Casimir bounds for V₈ as an 8-site fragment of the honeycomb lattice

Sites 1, 3, 4, 5, 8 are V³⁺ (s = 1); sites 2, 6, 7 are V⁴⁺ (s = 1/2). H = Σ J Sᵢ·Sⱼ over 7 bonds (model values, cm⁻¹):
J = 60 on 2–3
J = 40 on 1–2, 5–6, 7–8
J = 20 on 4–5
J = −10 on 3–4, 5–8
Bound E₀, the lowest of its 1944 energies, by splitting H into solvable pieces.

Bounds are rounded outwards (lower ones down, upper ones up). Gaps, the slack and its shares come from the printed numbers.

If H is a sum of pieces, E₀ is at least the sum of their lowest eigenvalues. S(A) sums the spins on the sites A, so S(A)² = Σ s(s+1) + 2Σ Sᵢ·Sⱼ. Two such spins of sizes a and b, coupled to c (written a ⊗ b → c), have S(A)·S(B) = [c(c+1) − a(a+1) − b(b+1)]/2.

Minimizing each bond, E₀ ≥ −3×40×(1/2)×(1 + 1) − 60×(1/2)×(1 + 1) − 2×10×1×1 − 20×1×(1 + 1) = −240. That would need S₂·S(1,3) = −2×1 = −2, below its minimum −1.5.

A star is a site with some of its neighbours. A linear program shares the couplings among stars:
  40 S₂·S(1,3) ≥ −40×(1/2)×(2 + 1) = −60
  20 S₅·S(4,6) ≥ −20×1×(3/2 + 1) = −50
  20 S₂·S₃ ≥ −20×(1/2)×(1 + 1) = −20
  −10 S₃·S₄ ≥ −10×1×1 = −10
  20 S₅·S₆ ≥ −20×(1/2)×(1 + 1) = −20
  −10 S₅·S₈ ≥ −10×1×1 = −10
  40 S₇·S₈ ≥ −40×(1/2)×(1 + 1) = −40
Pairs in several pieces get their full J: 40 + 20 = 60 on 2–3; 2×20 = 40 on 5–6. So E₀ ≥ −60 − 50 − 20 − 10 − 20 − 10 − 40 = −210.

Any state's mean energy bounds E₀ from above. A collinear state with 2, 5, 8 down satisfies every bond and gives −30 − 4×20 − 2×10 = −130. In a coupled state Sᵢ acts as gᵢS(A) (projection theorem), with g = 1 at first. Joining A to B adds the energy K times the product S(A)·S(B), where K = Σ J gᵢgⱼ over the bonds between them:
  Align S(1,3) to 2: g = 1/2.
  Align S(4,6) to 3/2: g = 1/3 for s = 1/2 and 2/3 for s = 1.
  S(4,6) with S₅, 3/2 ⊗ 1 → 1/2: product (0.75 − 3.75 − 2)/2 = −2.5, K = 20×(2/3) + 40×(1/3) = 80/3, energy −200/3; g scales by (3.75 − 2.5)/0.75 = 5/3 and −2/3.
  S(1,3) with S₂, 2 ⊗ 1/2 → 3/2: product (3.75 − 6 − 0.75)/2 = −1.5, K = 40×(1/2) + 60×(1/2) = 50, energy −75; g scales by (6 − 1.5)/3.75 = 6/5 and −1/5.
  S₇ with S₈, 1/2 ⊗ 1 → 1/2: product (0.75 − 0.75 − 2)/2 = −1, K = 40, energy −40; g scales by (0.75 − 1)/0.75 = −1/3 and 4/3.
  S(1,2,3) with S(4,5,6), 3/2 ⊗ 1/2 → 2: product (6 − 3.75 − 0.75)/2 = 0.75, K = −10×(3/5)×(10/9) = −20/3, energy −5; g scales by (3.75 + 0.75)/6 = 3/4 and 1/4.
  S(1…6) with S(7,8), 2 ⊗ 1/2 → 3/2: product (3.75 − 6 − 0.75)/2 = −1.5, K = −10×(−1/6)×(4/3) = 20/9, energy −10/3.
So E₀ ≤ −200/3 − 75 − 40 − 5 − 10/3 = −190, with S = 3/2.

method | certified E₀ | relative gap to −196.62
7 bonds | ≥ −240.00 | 22%
+ 8 stars | ≥ −210.00 | 6.8%
+ mixtures of S(A)², S(B)², S(A)·S(B) (0.2 s) | ≥ −210.00 | 6.8%
SDP, ⟨O†O⟩ ≥ 0 for O linear in the spins (28 moments, <0.1 s) | ≥ −300.46 | 53%
SDP, O quadratic (353 moments, 0.1 s) | ≥ −197.02 | 0.20%
collinear | ≤ −130.00 | 34%
coupled | ≤ −190.00 | 3.4%
diagonalization (blocks ≤ 106, <0.1 s) | −196.63 to −196.62 | 0

Uncertified ⟨Sᵢ·Sⱼ⟩ in the ground state (coupled state in brackets): −0.635 (−0.750) on 1–2, −0.843 (−0.750) on 2–3, 0.741 (0.500) on 3–4, −1.465 (−1.667) on 4–5, −0.938 (−0.833) on 5–6, 0.669 (0.333) on 5–8, −0.993 (−1.000) on 7–8. The last split's slack, −196.62 + 210 = 13.38, divides among its pieces by how far their means in that state (from unrounded correlations) exceed their minima:
piece | mean | minimum | share
−10 S₅·S₈ | −6.7 | −10 | 25%
20 S₂·S₃ | −16.86 | −20 | 23%
−10 S₃·S₄ | −7.4 | −10 | 19%
20 S₅·S(4,6) | −48.06 | −50 | 14%
20 S₅·S₆ | −18.76 | −20 | 9%
40 S₂·S(1,3) | −59.12 | −60 | 7%
40 S₇·S₈ | −39.71 | −40 | 2%
Rounding makes the shares total 99%.

Diagonalization finds S = 3/2 for the ground state. It puts other total spins, led by 5/2, above −191.27, so at least 5.35 cm⁻¹ higher.